Two qubits with antisymmetric exchange, and two modes with transverse coupling

With Pauli matrices X, Y, Z and untruncated oscillators a and b, in units of a's quantum,
H = 0.5(Z₁ + Z₂) + X₁Z₂ − Z₁X₂ + a†a + 2b†b + 0.6X₂(a + a†) + 0.4X₁(b + b†).
Bound the ground energy E from below, by sums of squares and by constraints on the ground state's moments.

Bounds are rounded outwards (lower ones down, upper ones up). Gaps and percentages come from the printed numbers, unless stated otherwise.

H is real. A Ritz state with up to 8 quanta gives E ≤ −2.43923723, which is S ≈ 0.203 below the uncoupled level at −2.236. Dropping the squares A†A with A = 0.6X₂ + a and 2A†A with A = 0.2X₁ + b leaves −0.44 + 0.5(Z₁ + Z₂) + X₁Z₂ − Z₁X₂, so E ≥ −2.6761, a gap of 1.2 S.

Any other squares A†A may be dropped too, if what remains acts on the qubits alone. Letting A combine a, a†, b, b† and qubit operators of the same symmetry gives −2.4473, closing 97% of that gap. Further terms in A, the best pair first, with the runners-up in brackets:
X₁Z₂a and X₁Z₂a†: −2.4424, 99% closed (in their place, the pair with X₂a would reach about −2.4429 and that with Z₁a −2.4432).
iX₁Y₂a and iX₁Y₂a†: −2.43992, 99.7% closed (in their place, the pair with X₂a would reach about −2.43992 and that with iY₁Z₂a −2.44001).

Pruned and rounded, such a certificate is H = R + Σ Qᵢⱼvᵢ†vⱼ, with Q positive semidefinite and given by its lower triangle:
v = (X₁, X₂, iX₁Y₂, X₁Z₂, iY₁X₂, a, b, iX₁Y₂a, iX₁Y₂a†, X₁Z₂a, X₁Z₂a†),
Q = [0.389; 0, 0.383; 0.005, −0.5, 0.681; 0.136, −0.161, 0.182, 0.164; 0.277, 0.096, −0.114, 0.074, 0.277; 0, 0, 0, 0, 0, 0.001; 0.4, 0, 0, 0, 0, 0, 2; 0.021, 0.096, −0.27, 0.136, 0.003, 0, 0, 0.83; 0.021, −0.096, 0.134, 0.04, −0.003, 0, 0, −0.069, 0.029; 0, −0.162, 0.212, 0.068, −0.041, 0, 0, −0.041, 0.041, 0.07; 0, −0.162, 0.212, 0.068, −0.041, 0, 0, −0.041, 0.041, 0.069, 0.07].
Expanding reproduces H's terms with oscillators, for example:
X₂a: 0.212 + 0.212 + 0.136 + 0.04 = 0.6
X₁b: 0.4
a†a: 0.001 + 0.83 + 0.029 + 0.07 + 0.07 = 1
b†b: 2
a: −0.27 + 0.134 + 0.068 + 0.068 = 0
iY₂a: 0.021 − 0.021 = 0
iX₁Y₂a: 0.162 − 0.162 = 0
X₁Z₂a: −0.096 + 0.096 = 0
iZ₁Y₂a: −0.041 + 0.041 = 0
Z₁Z₂a: 0.003 − 0.003 = 0
What remains is R = −1.993 + 0.5Z₁ − 0.446X₂ + 0.228Z₂ − 0.446Z₁X₂ + 0.228Z₁Z₂, whose lowest eigenvalue gives E ≥ −2.495. This short version closes 76% of the first gap.

Allowing every A that is linear in the oscillators is the same as minimizing ⟨H⟩ over moments of degree 2 with all ⟨A†A⟩ ≥ 0, and gives −2.43938. An eigenstate also has ⟨[H, O]⟩ = 0, which that optimum violates. Of the most violated cases, these four gain most, with shares from unrounded bounds:
[H, X₁a²] = −1.2X₁X₂a − 2X₁a² + iY₁a² − 2iY₁X₂a² has the mean −0.017. Imposed alone, it closes 19% of what is left.
[H, Z₁Z₂a] = −0.6iZ₁Y₂ − 2i(Y₁a − Y₂a) − Z₁Z₂a − 1.2i(Z₁Y₂a² + Z₁Y₂a†a) − 0.8i(Y₁Z₂ab + Y₁Z₂b†a) has the mean −0.0045. Imposed alone, it closes 3.4% of what is left.
[H, X₂a²] = −1.2a − 2X₂a² + iY₂a² + 2iX₁Y₂a² has the mean −0.0060. Imposed alone, it closes 2.8% of what is left.
[H, Z₂a] = −0.6iY₂ − Z₂a + 2iZ₁Y₂a − 1.2i(Y₂a² + Y₂a†a) has the mean 0.0033. Imposed alone, it closes 2.4% of what is left.
A ground state has ⟨O†[H, O]⟩ ≥ 0 as well, since O cannot lower its energy. The cases that limit the fourth moments are
O = a²: ⟨1.2X₂a†²a + 2a†²a²⟩ ≤ 0.
O = ab: ⟨0.4X₁a†b†a + 0.6X₂a†b†b + 3a†b†ab⟩ ≤ 0.
O = b²: ⟨0.8X₁b†²b + 4b†²b²⟩ ≤ 0.

In the table O runs over the products whose commutator fits the degree, and ⟨Oᵢ†[H, Oⱼ]⟩ is a positive matrix.
constraints | moments | lower bound | gap/S | time
degree 2: squares | 125 | −2.43938 | 7.0e-4 | 20 ms
and [H, O] | 125 | −2.439263 | 1.3e-4 | 30 ms
and O†[H, O] | 125 | −2.439255 | 8.8e-5 | 80 ms
degree 4: squares alone | 571 | −2.43938 | 7.0e-4 | 0.6 s
and O†[H, O] for O = a², ab, b² | 571 | −2.4392401 | 1.4e-5 | 0.5 s
and [H, O] | 571 | −2.43923772 | 2.4e-6 | 0.8 s
and O†[H, O] | 571 | −2.43923726* | 1.5e-7 | 2 s
*Proved, but the solver was too inaccurate to tell whether these constraints give more.
Squares of degree 4 alone gain nothing, as their quartic terms cannot cancel. The solver's residuals are bounded with the ground state's ‖aᵏψ‖ ≤ 0.6ᵏ and ‖bᵏψ‖ ≤ 0.2ᵏ, which follow from taking those powers for O. Maximizing ⟨H⟩ under the last row's constraints gives E ≤ −2.4392372 with no trial state.

With ⟨H⟩ held below the Ritz bound, the sixth row encloses these moments of the equal mixture of ground states:
moment | first row's optimum (uncertified) | proved
⟨Z₁⟩ | −0.560 | [−0.5607, −0.5606]
⟨Z₂⟩ | −0.396 | [−0.3962, −0.3961]
⟨X₁Z₂⟩ | −0.773 | [−0.7734, −0.7733]
⟨Z₁X₂⟩ | 0.897 | [0.8973, 0.8974]
⟨X₂a⟩ | −0.303 | [−0.3019, −0.3018]
⟨X₁b⟩ | −0.102 | [−0.1024, −0.1023]
⟨a²⟩ | 0.182 | [0.1810, 0.1811]
⟨a†a⟩ | 0.130 | [0.1297, 0.1298]
⟨b†b⟩ | 0.012 | [0.0120, 0.0121]